Anticommuting sets for the transverse-field Ising model on an infinite decorated chain of three sites per cell

Each site has a spin ½ with Pauli matrices X, Y, Z, and a string is a product of these. H is the sum of h over all shifts of the site numbers by multiples of 3. Enclose the ground-state energy per cell, e₀, for
  (a) h = 2Z₁Z₃ + Z₁Z₄ + 2Z₂Z₃ − X₁ − X₂ − X₃
  (b) h = −Z₁Z₃ − Z₁Z₄ − Z₂Z₃ − 4X₁ − 4X₂ − X₃
  (c) h = −Z₁Z₃ + 2Z₁Z₄ − 2Z₂Z₃ − 2X₁ − X₂ − 2X₃

Bounds are rounded outwards (lower ones down, upper ones up). Percentages come from the rounded numbers as printed.

(a) Giving each term its own lowest eigenvalue, e₀ ≥ −8. After averaging the state over shifts, a string and its shifts have the same mean. These terms anticommute:
  Z₁Z₃ with X₁, X₃
  Z₁Z₄ with X₁, X₄
  Z₂Z₃ with X₂, X₃
A sum Σ aP of mutually anticommuting strings squares to Σ a², so it is at least −√(Σ a²). Splitting the terms into such groups,
  −X₁ + Z₁Z₄ ≥ −√(1 + 1) = −√2
  −X₂ + 2Z₂Z₃ ≥ −√(1 + 4) = −√5
  −X₃ + 2Z₁Z₃ ≥ −√(1 + 4) = −√5
and e₀ ≥ −√2 − 2√5 ≥ −5.8864.

Putting a = ⟨P⟩ gives Σ⟨P⟩² ≤ 1 on any such set. These inequalities can be added with weights, even where the sets overlap. The weighted sets
  2 × {Z₁Z₃, X₁}
  4 × {Z₁Z₃, X₃}
  5 × {Z₂Z₃, X₂}
  1 × {Z₂Z₃, X₃}
  3 × {Z₁Z₄, X₁}
add up to 6⟨Z₁Z₃⟩² + 3⟨Z₁Z₄⟩² + 6⟨Z₂Z₃⟩² + 5⟨X₁⟩² + 5⟨X₂⟩² + 5⟨X₃⟩² ≤ 15. By Cauchy–Schwarz, with each squared coupling divided by its coefficient in that sum,
  ⟨h⟩² ≤ 15·(4/6 + 1/3 + 4/6 + 1/5 + 1/5 + 1/5) = 34,
so e₀ ≥ −√34 ≥ −5.8310.

For an upper bound, take these blocks side by side (unnormalized, with Z = 1 on ↑), repeated every six sites:
  |↑↑⟩ + 7|↑↓⟩ + |↓↓⟩ on sites 1 and 3, with ⟨X₁⟩ = ⟨X₃⟩ = 14/51, ⟨Z₁⟩ = 49/51, ⟨Z₃⟩ = −49/51, ⟨Z₁Z₃⟩ = −47/51
  4|↑⟩ + |↓⟩ on site 2, with ⟨X₂⟩ = 8/17, ⟨Z₂⟩ = 15/17
  |↑⟩ + 7|↓⟩ on site 4, with ⟨X₄⟩ = 7/25, ⟨Z₄⟩ = −24/25
  2|↑↑⟩ + |↑↓⟩ + 7|↓↑⟩ + |↓↓⟩ on sites 5 and 6, with ⟨X₅⟩ = 6/11, ⟨X₆⟩ = 18/55, ⟨Z₆⟩ = 51/55, ⟨Z₅Z₆⟩ = −9/11
A term's mean is the product of its parts' means in the blocks. The terms of h and of its shift by 3 give e₀ ≤ [2·(−47/51) + (49/51)·(−24/25) + 2·(15/17)·(−49/51) − 14/51 − 8/17 − 14/51 + 2·(−24/25)·(51/55) + (−24/25)·(49/51) + 2·(−9/11) − 7/25 − 6/11 − 18/55]/2 ≤ −5.4862.

Hence −5.8310 ≤ e₀ ≤ −5.4862, a gap of 6.3% of the trial energy's depth below the spectrum's mean (at 0). A ring of 12 sites gives −5.510 (uncertified).

(b) Term by term, e₀ ≥ −12. Grouping the terms,
  −4X₁ − Z₁Z₄ ≥ −√(16 + 1) = −√17
  −4X₂ − Z₂Z₃ ≥ −√(16 + 1) = −√17
  −X₃ − Z₁Z₃ ≥ −√(1 + 1) = −√2
and e₀ ≥ −√2 − 2√17 ≥ −9.6605.

The weighted sets
  3 × {Z₁Z₃, X₁}
  2 × {Z₁Z₃, X₃}
  8 × {Z₂Z₃, X₂}
  5 × {Z₁Z₄, X₁}
add up to 5⟨Z₁Z₃⟩² + 5⟨Z₁Z₄⟩² + 8⟨Z₂Z₃⟩² + 8⟨X₁⟩² + 8⟨X₂⟩² + 2⟨X₃⟩² ≤ 18. By Cauchy–Schwarz,
  ⟨h⟩² ≤ 18·(1/5 + 1/5 + 1/8 + 16/8 + 16/8 + 1/2) = 1809/20,
so e₀ ≥ −9.5106.

For an upper bound, take the state, repeated every three sites:
  6|↑↑↑⟩ + 4|↑↑↓⟩ + 5|↑↓↑⟩ + 5|↑↓↓⟩ + 5|↓↑↑⟩ + 5|↓↑↓⟩ + 4|↓↓↑⟩ + 6|↓↓↓⟩ on sites 1, 2 and 3, with ⟨X₁⟩ = ⟨X₂⟩ = 50/51, ⟨Z₁⟩ = 0, ⟨X₃⟩ = 49/51, ⟨Z₁Z₃⟩ = ⟨Z₂Z₃⟩ = 10/51
This gives ⟨h⟩ = −10/51 − 10/51 − 4·(50/51) − 4·(50/51) − 49/51 = −469/51 ≤ −9.1960.

Hence −9.5106 ≤ e₀ ≤ −9.1960, a gap of 3.4% of the trial energy's depth below the spectrum's mean (at 0). A ring of 12 sites gives −9.267.

(c) Term by term, e₀ ≥ −10. Grouping the terms,
  −2X₁ + 2Z₁Z₄ ≥ −√(4 + 4) = −2√2
  −2X₃ − 2Z₂Z₃ ≥ −√(4 + 4) = −2√2
  −X₂ − Z₁Z₃ ≥ −2 (term by term)
and e₀ ≥ −2 − 4√2 ≥ −7.6569.

The weighted sets
  1 × {Z₁Z₃, X₃}
  1 × {Z₂Z₃, X₂}
  1 × {Z₂Z₃, X₃}
  2 × {Z₁Z₄, X₁}
add up to ⟨Z₁Z₃⟩² + 2⟨Z₁Z₄⟩² + 2⟨Z₂Z₃⟩² + 2⟨X₁⟩² + ⟨X₂⟩² + 2⟨X₃⟩² ≤ 5. By Cauchy–Schwarz,
  ⟨h⟩² ≤ 5·(1 + 4/2 + 4/2 + 4/2 + 1 + 4/2) = 50,
so e₀ ≥ −5√2 ≥ −7.0711.

For an upper bound, take these blocks side by side, repeated every six sites:
  |↑↑⟩ + |↑↓⟩ + |↓↑⟩ + 3|↓↓⟩ on sites 2 and 3, with ⟨X₂⟩ = ⟨X₃⟩ = ⟨Z₂Z₃⟩ = 2/3, ⟨Z₃⟩ = −2/3
  |↑↑⟩ + 5|↑↓⟩ + |↓↓⟩ on sites 4 and 7, with ⟨X₄⟩ = ⟨X₇⟩ = 10/27, ⟨Z₄⟩ = 25/27, ⟨Z₇⟩ = −25/27, ⟨Z₄Z₇⟩ = −23/27
  3|↑↑⟩ + |↑↓⟩ + |↓↑⟩ + |↓↓⟩ on sites 5 and 6, with ⟨X₅⟩ = ⟨X₆⟩ = ⟨Z₆⟩ = ⟨Z₅Z₆⟩ = 2/3
The terms of h and of its shift by 3 give e₀ ≤ [−(−25/27)·(−2/3) + 2·(−25/27)·(25/27) − 2·(2/3) − 2·(10/27) − 2/3 − 2·(2/3) − (25/27)·(2/3) + 2·(−23/27) − 2·(2/3) − 2·(10/27) − 2/3 − 2·(2/3)]/2 = −4666/729 ≤ −6.4005.

Hence −7.0711 ≤ e₀ ≤ −6.4005, a gap of 10% of the trial energy's depth below the spectrum's mean (at 0). A ring of 12 sites gives −6.482.